Two electrons in an elliptic quantum dot in a magnetic field

Two electrons in a trap with frequencies 1 and 2.5, and a magnetic field of cyclotron frequency 1, have the relative Hamiltonian H = p² + ¼[1.25x² + 6.5y²] − 0.5L + λ/r on ℝ², in oscillator units, with λ = 9 and L the angular momentum. E₁ ≤ E₂ ≤ … are its singlet levels that are even under inversion.

Bounds, including ρ, are rounded outwards (lower ones down, upper ones up), and the starting bound on E₁₁ is lowered by a further 0.001. Gaps come from the printed numbers.

At λ = 0 the modes have frequencies ½[√(3.5² + 1²) ∓ √(1.5² + 1²)], so the levels 0.918640(i + ½) + 2.721415(j + ½), with i + j even, begin with 1.8200 at (0, 0), 3.6573 at (2, 0), 5.4601 at (1, 1), 5.4946 at (4, 0), 7.2629 at (0, 2), 7.2974 at (3, 1), 7.3319 at (6, 0), 9.1001 at (2, 2), 9.1346 at (5, 1), 9.1691 at (8, 0) and 10.9029 at (1, 3). The tangent 9/r ≥ 13.5/2.64 − 4.5r²/2.64³ takes 0.97827 off each squared trap frequency, leaving modes 0.1351 and 2.5050. So E₁ ≥ 6.433 from 5.1136 + 0.5 × 0.1351 + 0.5 × 2.5050 and E₂ ≥ 6.703 from 5.1136 + 2.5 × 0.1351 + 0.5 × 2.5050.

Trial functions are rᵏ exp(ilθ) exp(−0.425r²), with θ the angle from the x axis and |l| ≤ k ≤ D, where the two lowest powers of l = 0 enter only as 1 + λr to keep ⟨H²⟩ finite. H sends rᵏ to (l² − k²)rᵏ⁻² + λrᵏ⁻¹ + (1.7k + 1.7 − 0.5l)rᵏ + (0.9025 − 1.3125 cos²θ)rᵏ⁺², and between l = −2, 0 and 2, cos²θ has diagonal 1/2, 1/2, 1/2 and couplings 1/4 and 1/4.

Levels rise with λ, and if Eₙ₊₁ ≥ ρ, a state with mean η < ρ and variance σ² proves Eₙ ≥ η − σ²/(ρ − η). So start from E₁₁ ≥ 10.901, and raise λ while the Ritz value of E₁₀ (D = 28) stays under that.
λ | Ritz values just below η | η − σ²/(ρ − η) | from here on
2.75 | 8.70, 9.48, 10.15, 10.37 | 10.7534 − 0.00018/(10.901 − 10.7534) | E₁₀ ≥ 10.752
3.5 | 8.77, 9.07, 9.92, 10.41 | 10.6996 − (1.4×10⁻⁵)/(10.752 − 10.6996) | E₉ ≥ 10.699
4 | 7.98, 8.98, 9.31, 10.18 | 10.5912 − 0.00026/(10.699 − 10.5912) | E₈ ≥ 10.588
4.75 | 7.88, 8.37, 9.29, 9.68 | 10.5513 − (3.4×10⁻⁵)/(10.588 − 10.5513) | E₇ ≥ 10.55
6.5 | 7.68, 8.69, 9.21, 10.01 | 10.5127 − (3.5×10⁻⁵)/(10.55 − 10.5127) | E₆ ≥ 10.511
7.5 | 6.64, 8.11, 9.12, 9.65 | 10.4207 − (3.0×10⁻⁵)/(10.511 − 10.4207) | E₅ ≥ 10.42
9 | 7.23, 8.71, 9.73 | 10.2625 − (2.0×10⁻⁵)/(10.42 − 10.2625) | E₄ ≥ 10.262

At λ = 9, take ρ = 10.262. On the lowest three Ritz vectors, each negative eigenvalue μ of H − ρ against (H − ρ)² gives one of Lehmann's lower bounds ρ + 1/μ, from E₃ down. E₁'s gap is relative to its Coulomb shift 5.41.
D | functions | E₃ | E₂ | E₁ | σ² for E₁ | gap | time
4 | 12 | [7.69, 10.81] | [4.45, 9.96] | ≤ 7.634 | 1.3 | – | 9 ms
6 | 24 | [8.37, 10.03] | [7.24, 9.34] | [3.22, 7.35] | 0.52 | 76% | 10 ms
8 | 40 | [9.05, 9.84] | [7.92, 8.97] | [7.10, 7.27] | 0.18 | 3.1% | 20 ms
12 | 84 | [9.56, 9.76] | [8.58, 8.74] | [7.2270, 7.2322] | 0.013 | 0.096% | 40 ms
16 | 144 | [9.699, 9.734] | [8.701, 8.712] | [7.23071, 7.23090] | 0.00052 | 0.0035% | 80 ms
24 | 312 | [9.73211, 9.73223] | [8.710569, 8.710584] | [7.230857377, 7.230857477] | 3.0×10⁻⁷ | 1.8×10⁻⁶% | 0.23 s
Neither 3.6573 nor 6.703 could have served as Temple's ρ for E₁. E₁'s trial state has weights 0.0005, 0.0065, 0.0605, 0.2824, 0.3783, 0.1940, 0.0604, 0.0141, 0.0027, 0.0005 in l = −6, −4, −2, 0, 2, 4, 6, 8, 10, 12, and under 0.0001 in each other l.